Error bounds on the C3–C4 π bond order in bromobenzene

Bromobenzene, C₆H₅Br, is the planar ring C(Br)–CH–CH–CH–CH–CH, numbered 1 to 6 in that order, with Br7 on C1. The ring atoms lie on a circle in the yz plane, with z pointing from its centre to C1 and numbers increasing from +z towards +y, and outside bonds are radial. Its bonds, and their symmetric copies, are C1–C2 = 1.40, C2–C3 = 1.40, C3–C4 = 1.40, C1–Br7 = 1.91 and C–H = 1.09 Å. Ĥ is the Coulomb Hamiltonian of 8 π electrons (68 more are frozen) in 7 orbitals: π₁² π₂² π₃² π₄² of Hartree–Fock (RHF) in cc-pVDZ, and the 3 virtual π combinations closest to the STO-3G space. Its rounded integrals define a finite-basis problem, not the continuum one. Energies are in mEh, with totals counted from E(RHF) = −2802.522 Eh. The Fock levels are π₁ −528 (24% on C1), π₂ −436 (67% on Br7), π₃ −350, π₄ −333 (26% on C4), π₅ 217, π₆ 224 and π₇ 445. Percentages are uncertified weights of orbitals on atoms and, below, of vectors in excitations i → a of the RHF determinant (only the largest are listed).

ψ is the lowest of 260 ¹A₁ states (in C₂v), and A is the C3–C4 π bond order, ½(u†v + v†u) summed over spin, for their atomic p_x orbitals u and v, averaged over its C₂v images. Operators are projected on these states. Atomic orbitals are the valence STO-3G functions, projected on the active orbitals and Löwdin-orthogonalized. Enclose ⟨A⟩ in ψ from the means E, a and standard deviations σ, Δ of Ĥ, A in trial states φ: the normalized Møller–Plesset wavefunctions through a given order. A sharp floor under the second level may be used. Bounds are rounded outwards. Widths are taken from the printed bounds; other table entries, intermediate steps and diagnostics use unrounded values.

As an exception, ratios quoted in the text come from the printed numbers. Bounds on sin θ are rounded up, and the worst-case cos θ down.

The one-electron matrix of A has the rounded eigenvalues −0.354, 0 (×5), 0.354. Filling the unrounded ones from either end with 4 pairs gives A₋ = −0.71 ≤ A ≤ A₊ = 0.71. Shell by shell, RHF gives 2×0.1121 (π₁) + 2×0.1001 (π₂) + 2×0.1206 (π₄) ≈ 0.67. The determinant's Δ² = 2×0.0560² (π₄ → π₇) + 2×0.0536² (π₁ → π₅) + 2×0.0289² (π₂ → π₅) + 2×0.0172² (π₂ → π₇) + … ≈ 0.120², and its σ² = 226² is 16% π₃ π₄ → π₅ π₆, 13% π₃² → π₆² and 11% π₁ π₃ → π₆ π₇. The second ¹A₁ level (21% π₁ → π₅), rounded down, is β = 306. A verified Cholesky factorization of Ĥ − β plus a rank-one term proves that only ψ lies below it (this step needs the whole matrix, and is not timed below).

Write ψ = φ cos θ + χ sin θ, with χ ⊥ φ. Any admixture of levels above β adds to the spread of φ's energy, so (Temple, Eckart) tan θ ≤ σ/(β − E), which for order 1 is 99.52/(306 + 51.9): at worst, sin θ = 0.268 and cos θ = 0.9634. If B ⪰ 0 has mean b in φ, Cauchy–Schwarz gives ⟨B⟩ ≥ ⟨ψ|B|φ⟩²/b ≥ (b cos θ − Δ sin θ)²/b for a positive bracket (Weinhold). Here a = 0.654 and Δ = 0.1604. For B = A + 0.71 the bracket is 1.364×0.9634 − 0.1604×0.268 = 1.271, so ⟨A⟩ ≥ −0.71 + 1.271²/1.364 ≈ 0.47. For B = 0.71 − A the bracket is 0.056×0.9634 − 0.1604×0.268 = 0.011, which adds next to nothing to A₊.

The same steps for each trial state, with the milliseconds taken to find it, give:
φ | dimension | ms | E | σ | a | Δ | sin θ ≤ | lower | upper
RHF | 1 | <0.1 | 0.0 | 226 | 0.665 | 0.120 | 0.595 | 0.06 | A₊
order 1 | 51 | 0.2 | −51.9 | 99.5 | 0.654 | 0.160 | 0.268 | 0.47 | A₊
order 2 | 222 | 0.3 | −62.4 | 55.9 | 0.644 | 0.191 | 0.151 | 0.55 | 0.69
order 3 | 260 | 0.4 | −65.7 | 32.4 | 0.637 | 0.208 | 0.0869 | 0.591 | 0.670
order 4 | 260 | 0.5 | −66.7 | 18.4 | 0.633 | 0.218 | 0.0493 | 0.608 | 0.654
order 6 | 260 | 0.6 | −67.1 | 5.42 | 0.630 | 0.226 | 0.0146 | 0.622 | 0.637
order 8 | 260 | 0.9 | −67.2 | 1.36 | 0.6286 | 0.228 | 0.00366 | 0.6269 | 0.6303

The RHF value, 0.66538, is first excluded by order 4, and order 8 proves that correlation in this space lowers ⟨A⟩ by 0.0350 to 0.0385. The width at order 8 is 9.2% of 0.0370, the distance from RHF's 0.6654 to the uncertified true 0.6284.

Diagonalization (uncertified) gives E₀ = −67.16 and ⟨A⟩ = 0.62840, and locates the slack. For some of the trial states, the table compares the bound on sin θ that an exact E₀ would allow with the true value, and then shows what the error χ is made of and how much it changes ⟨A⟩:
φ | E − E₀ | Eckart's √((E − E₀)/(β − E₀)) | true sin θ | χ | unsigned cosine of χ and (A − a)φ | linear term, sin 2θ ⟨χ, Aφ⟩ | ⟨A⟩ − a
order 1 | 15 | 0.21 | 0.16 | 86% doubles | 0.30 | −0.015 | −0.025
order 2 | 4.7 | 0.12 | 0.089 | 79% doubles | 0.36 | −0.012 | −0.015
order 3 | 1.5 | 0.063 | 0.049 | 73% doubles | 0.39 | −0.0078 | −0.0088
order 4 | 0.44 | 0.035 | 0.026 | 67% doubles | 0.40 | −0.0046 | −0.0049
order 6 | 0.031 | 0.0091 | 0.0064 | 53% doubles | 0.41 | −0.0012 | −0.0012

At order 2, the bound on sin θ is 1.7 times the truth: it allows for an error only 373 above E₀, while the root-mean-square excitation is 632.

With order 8's sin θ ≤ 0.00366, the same quantity at some other places (* averaged over equivalent places) is bounded too:
place | range | RHF | a | Δ | lower | upper
C1–C2* | [−0.71, 0.71] | 0.6561 | 0.6192 | 0.235 | 0.6174 | 0.6210
C2–C3* | [−1, 1] | 0.6686 | 0.6315 | 0.303 | 0.6292 | 0.6337
C1–Br7 | [−1, 1] | 0.1713 | 0.1672 | 0.477 | 0.1637 | 0.1708

This proves the order C1–Br7 < C1–C2 < {C3–C4, C2–C3}.